Ground-state energy of a 6:2:1 mixture of point ions with Z = 1, 3 and 8 in 3 dimensions

Classical point ions of the species P, Q and R, with charges Z = 1, 3 and 8, fill space in the proportions 6:2:1. The pair energy is Z_i Z_j/r. A rigid background of charge density −1 neutralizes them, so a formula unit takes the volume 20. Bound E₀, the infimum of the energy per formula unit P₆Q₂R over all periodic arrangements, with any cell.

Bounds are rounded outwards (lower ones down, upper ones up). Gaps and other differences come from the printed bounds.

Spread each charge over a ball of radius a. That can only lower the repulsions, and the smeared system's field energy is nonnegative. Undoing the self-energy and the change in the background's attraction leaves −3Z²/(5a) − 2πZa²/5 per particle (Onsager, Lieb and Narnhofer). With one radius for all, the best volume is ΣZ²/ΣZ = 88/20, so a = 1.017 and E₀ ≥ −77.92 (bounds use the unrounded a). It's better to let each cover just the background that it neutralizes, which gives −0.9Z²/a:
species | a | bound per particle | number
P | 0.62035 | −1.4508 | 6
Q | 0.89470 | −9.0534 | 2
R | 1.2407 | −46.4254 | 1
The sum is E₀ ≥ −73.237.

Neutral crystals can coexist as thick slabs, and their energies add. The table gives Ewald energies per particle. It has the pure crystals and the best compounds tried (overall or for this composition), whose free parameters are tuned within a range.
formula | structure type | if unmixed | change | value, at most
P | bcc | – | – | −1.44423
Q | bcc | – | – | −9.01236
R | bcc | – | – | −46.21538
PR | rock salt | −23.82981 | −0.054 | −23.88391
PR | NiAs (c/a = 1.63) | −23.82981 | −0.052 | −23.88212
P₂R | AlB₂ (c/a = 0.98) | −16.36795 | −0.040 | −16.40793
P₃QR | cubic perovskite | −11.91209 | −0.0088 | −11.92089
P₅Q | CaCu₅ (c/a = 0.71) | −2.70559 | −0.0021 | −2.70768
P₆R | CaB₆ | −7.84011 | −0.0090 | −7.84908
P₆Q₂R | K₂PtCl₆ | −8.10061 | 0.27 | −7.82991
P₁₃R | NaZn₁₃ | −4.64217 | −0.0039 | −4.64603
The lowest combination with the right composition is (6/5) Q + P₂R + (4/5) P₅Q, with E ≤ −73.035. Here P₂R is P6/mmm with a = 2.272 and c/a = 0.984, R at (0, 0, 0), P at (1/3, 2/3, 1/2). Here P₅Q is P6/mmm with a = 2.356 and c/a = 0.706, Q at (0, 0, 0), P at (1/3, 2/3, 0) and (1/2, 0, 1/2). This state is 0.202 above the better smearing bound. Overlaps account (from unrounded values) for 3.9% (P–P), 1.8% (P–Q), 2.9% (P–R), 8.0% (Q–Q) and 9.7% (R–R), and field energy for the rest.

More generally, replace each pair energy by a smooth h_ij(r) that is no larger. If the matrix of Fourier transforms ĥ_ij(k) is positive semidefinite, the sum of h over all pairs and self-pairs is a sum of squares over k, so keeping k = 0 alone gives E₀ ≥ [Σ n_i n_j ∫(h_ij − v_ij)/20 − Σ n_i h_ii(0)]/2, where n = 6, 2, 1 and v_ij is the true pair energy. A semidefinite program takes h_ij as a Gaussian-smoothed pair energy plus a polynomial in r² times a Gaussian, and interval arithmetic verifies it. Its dual is the relaxed optimum, a set of neighbour shells (uncertified, and counted only above 0.02 neighbours) that no crystal need have. The uniform balls aren't among these functions, which is why a low degree can do worse. The table has the nearest shell of the pairs with R. Gaps are relative to the size of the upper bound.
method | R around P | R around Q | R around R | lower bound | gap | seconds (per Gaussian width)
one radius | – | – | – | −77.92 | 6.7% | –
own radii | – | – | – | −73.237 | 0.28% | –
degree 3 | – | 5.5 at 2.22 | 89.5 at 2.83 | −73.858 | 1.1% | 1.5
degree 7 | 2.04 at 1.74 | 1.45 at 2.02 | 9.24 at 2.36 | −73.208 | 0.24% | 1.9
degree 15 | 2.67 at 1.73 | 3.77 at 1.99 | 2.38 at 2.33 | −73.155 | 0.16% | 4.3
degree 25 | 2.74 at 1.73 | 3.96 at 1.99 | 1.88 at 2.33 | −73.154 | 0.16% | 9.1
So −73.154 ≤ E₀ ≤ −73.035. For comparison, Q has 8 Q around Q at 1.57; P₂R has 3 P around P at 1.31, 6 R around P at 1.72 and 2 R around R at 2.24; P₅Q has 4.8 P around P at 1.07, 1.2 Q around P at 1.36 and 2 Q around Q at 1.66.

Do the species mix? For one species with Z = 1 at density 1, the same method proves an energy ε of at least −1.44811 per particle. By scaling, a fully separated state, whatever its crystals, has E ≥ Σ n Z^(5/3) ε ≥ −73.102, and the pure crystals above give E ≤ −72.905. No trial state here is below −73.102, so the bounds only show that mixing saves at most 0.249 per formula unit.